Classical Heisenberg spins on the half-garnet lattice, with J₁ and J₂

The infinite half-garnet lattice has sites (3,0,−2), (2,1,0), (−2,3,0), (0,2,1), (1,0,2), (0,−2,3), repeated with periods (4,4,4), (4,−4,4) and (−4,4,4), with metric R² = x² + y² + z². Each site has a classical unit vector S in three dimensions, and H = Σ J Sᵢ·Sⱼ, counting each pair once, with couplings labelled by symmetry class.

class | R² | example | pairs per site
1 | 6 | (2,1,0) to (0,2,1) | 2
2 | 20 | (2,1,0) to (−2,3,0) | 2

Bound the ground-state energy per site, E₀, for (J₁, J₂) = (4, −1), (4, 3), (−20, 7) and (−3, 1).

Decimal bounds are rounded outwards (lower ones down, upper ones up). Gaps come from the printed bounds.

The Luttinger–Tisza method relaxes |S| = 1 on every site to ⟨|S|²⟩ = 1 on average. The energy is then a quadratic form in Fourier modes, so E₀ ≥ min λ(k), where λ is the lowest eigenvalue of Λ = ½ Σ J e^(ik·r), summed over the separations r from one sublattice to another. Here k·r = ux + vy + wz, and the sublattices are those of (0,2,1), (1,0,2), (2,1,0), (0,−2,3), (3,0,−2) and (−2,3,0). The nonzero upper entries are
Λ₁₂ = (1/2)J₁ e^(i(u−2v+w))
Λ₁₃ = (1/2)J₁ e^(i(2u−v−w))
Λ₁₄ = (1/2)J₂(e^(i(4u−2w)) + e^(i(4v+2w)) + e^(i(−4v+2w)) + e^(i(−4u−2w)))
Λ₁₅ = (1/2)J₁ e^(i(−u+2v+w))
Λ₁₆ = (1/2)J₁ e^(i(−2u+v−w))
Λ₂₃ = (1/2)J₁ e^(i(u+v−2w))
Λ₂₄ = (1/2)J₁ e^(i(−u−2v+w))
Λ₂₅ = (1/2)J₂(e^(i(2u+4w)) + e^(i(2u−4w)) + e^(i(−2u+4v)) + e^(i(−2u−4v)))
Λ₂₆ = (1/2)J₁ e^(i(u−v+2w))
Λ₃₄ = (1/2)J₁ e^(i(2u+v−w))
Λ₃₅ = (1/2)J₁ e^(i(u−v−2w))
Λ₃₆ = (1/2)J₂(e^(i(4u+2v)) + e^(i(−2v+4w)) + e^(i(−2v−4w)) + e^(i(−4u+2v)))
Λ₄₅ = (1/2)J₁ e^(i(−u−2v−w))
Λ₄₆ = (1/2)J₁ e^(i(2u+v+w))
Λ₅₆ = (1/2)J₁ e^(i(−u−v−2w))

Symmetric points of the zone, with some exact eigenvalues, are:
k₁ = (0°, 0°, 0°): −2J₂ (×3), 2J₂ − J₁ (×2), 2J₁ + 2J₂
k₂ = (45°, 0°, 0°): −J₁ (×3), J₁ (×3)
k₃ = (22.5°, 22.5°, 0°): −J₂, J₂ − J₁, and four more
k₄ = (22.5°, 22.5°, 22.5°): −J₁ (×2), and four more

For (4, −1), in terms of each class's mean C = ⟨Sᵢ·Sⱼ⟩, the energy per site is E = 8C₁ − 2C₂ ≥ −10. A squared sum of the spins a, b, c, … of a cluster is never negative, and averaging it over the cluster's symmetry images constrains these means. Brackets give the classes of its pairs. Elaborate squares can do better than simple ones, but are listed only where they match the best bound from λ.
On the equilateral triangle a (2,1,0), b (0,2,1), c (1,0,2) [all pairs in class 1], ⟨|a + b + c|²⟩ = 3 + 6C₁, so L₁ = 1 + 2C₁ ≥ 0. So E + 6 = 4L₁ + 2(1 − C₂) ≥ 0.
In floating point, λ = −6, −4, −5, −4 at the symmetric points. The least found is −6, at k₁.
Coplanar spins at azimuth k·r + φ on the site at r (one φ for each sublattice), with k = (0°, 0°, 0°), φ = (0°, 120°, −120°, 0°, 120°, −120°), all at polar angle 90° (as whenever none is given), have C = (−1/2, 1) and E = −6. So E₀ = −6. Relative to the size of the upper bound, the gaps were 67% (bonds) and 0 (squares). The lower bound used only ⟨|S|²⟩ = 1, so it holds for every mode. The uniform mode has eigenvalue 6, so at magnetization M, E ≥ −6 + 12M², and a field h ≥ 24, which adds −hM, saturates the spins.

For (4, 3), E = 8C₁ + 6C₂ ≥ −14.
On the triangle a (2,1,0), b (−2,3,0), c (0,2,1) [ac, bc in class 1; ab in 2], L₂ = ⟨|a + b + c|²⟩ = 3 + 4C₁ + 2C₂ ≥ 0. So E + 8 = 2L₂ + 2(1 + C₂) ≥ 0.
Here λ = −6, −4, −5.7720, −4 at the symmetric points. The least found is −6.7960, at k = (6.6°, 6.6°, 6.6°). A grid of N steps along each reciprocal period misses at most B(2π/N)²/8, where B sums bounds on Λ's second derivatives in those phases. With B = 63/8, the grids N = 8, 64, 8192 (refined only where needed, in interval arithmetic) have the least λ = −6.7295, −6.79542, −6.7960, and so prove E₀ ≥ −7.34, −6.8050, −6.7961, in 5 s. The eigenvector there would need |S|² = (0.84, 0.84, 0.84, 1.16, 1.16, 1.16) on the sublattices.
Coplanar spins with k = (6.2°, 6.2°, −6.2°), φ = (0°, −60°, 60°, 180°, 120°, −120°) have C = (−0.1781, −0.8866) and E ≤ −6.7444. So −6.7961 ≤ E₀ ≤ −6.7444. The gaps were 108% (bonds), 19% (squares) and 0.77% (Luttinger–Tisza).

For (−20, 7), E = −40C₁ + 14C₂ ≥ −54.
On the sites of L₂, ⟨|2c − a − b|²⟩ = 6 − 8C₁ + 2C₂, so L₃ = 3 − 4C₁ + C₂ ≥ 0.
On the sites of L₂, L₄ = ⟨|a + b − c|²⟩ = 3 − 4C₁ + 2C₂ ≥ 0. So E + 30 = 6L₃ + 4L₄ ≥ 0.
Here λ = −26, −20, −27.5297, −27.3205 at the symmetric points. The least found is −27.6204, at k = (22.5°, 22.5°, 13.2°). With B = 219/8, the grids N = 8, 64, 8192 have the least λ = −27.6141, −27.6199, −27.6204, and so prove E₀ ≥ −29.8, −27.653, −27.6205, in 20 s. The eigenvector there would need |S|² in about the ratio 1 : 0.49 : 0.49 : 0 : 0.49 : 0.49 on the sublattices.
Coplanar spins with k = (0°, 30°, 30°), φ = (0°, 49.6°, 99.1°, 99.1°, −130.4°, 0°) have C = (0.86378, 0.58105) and E ≤ −26.4165. Noncoplanar spins with k = (16.2°, 28.8°, 28.8°), φ = (0°, 45°, 90°, 90°, −135°, 0°) and polar angles (42.1°, 60.7°, 42.1°, 60.7°, 42.1°, 60.7°) have C = (0.863853, 0.573293) and E ≤ −26.5280. Coplanar spins, optimized in the 24-site cell with periods (0,8,0), (8,0,8), (8,0,−8) (directions not listed), have C = (0.804738, 1/3) and E ≤ −27.5228. So −27.6205 ≤ E₀ ≤ −27.5228. The gaps were 96% (bonds), 9.0% (squares) and 0.35% (Luttinger–Tisza).

For (−3, 1), E = −6C₁ + 2C₂ ≥ −8. Better, E + 9/2 = L₃ + (1/2)L₄ ≥ 0.
Here λ = −4, −3, −4.1623, −4.0981 at the symmetric points. The least found is −4.1660, at k = (22.5°, 22.5°, 9.6°). With B = 129/32, the grids N = 8, 64, 8192 have the least λ = −4.1655, −4.1660, −4.1660, and so prove E₀ ≥ −4.48, −4.1709, −4.1661, in 20 s. The eigenvector there would need |S|² in about the ratio 1 : 0.49 : 0.49 : 0 : 0.49 : 0.49 on the sublattices.
Coplanar spins with k = (35.2°, 35.2°, 9.8°), φ = (0°, 45°, −45°, 180°, −45°, 45°) have C = (0.914765, 0.730042) and E ≤ −4.0285. Noncoplanar spins with k = (15°, 15°, −15°), φ = (0°, 0°, 0°, 0°, 0°, 0°) and polar angles (54.1°, 38.6°, 38.6°, 38.6°, 54.1°, 54.1°) have C = (0.8993, 0.6771) and E ≤ −4.0416. Coplanar spins, optimized in the 24-site cell with periods (0,8,0), (8,0,8), (8,0,−8) (directions not listed), have C = (0.80474, 1/3) and E ≤ −4.1617. So −4.1661 ≤ E₀ ≤ −4.1617. The gaps were 92% (bonds), 8.1% (squares) and 0.11% (Luttinger–Tisza).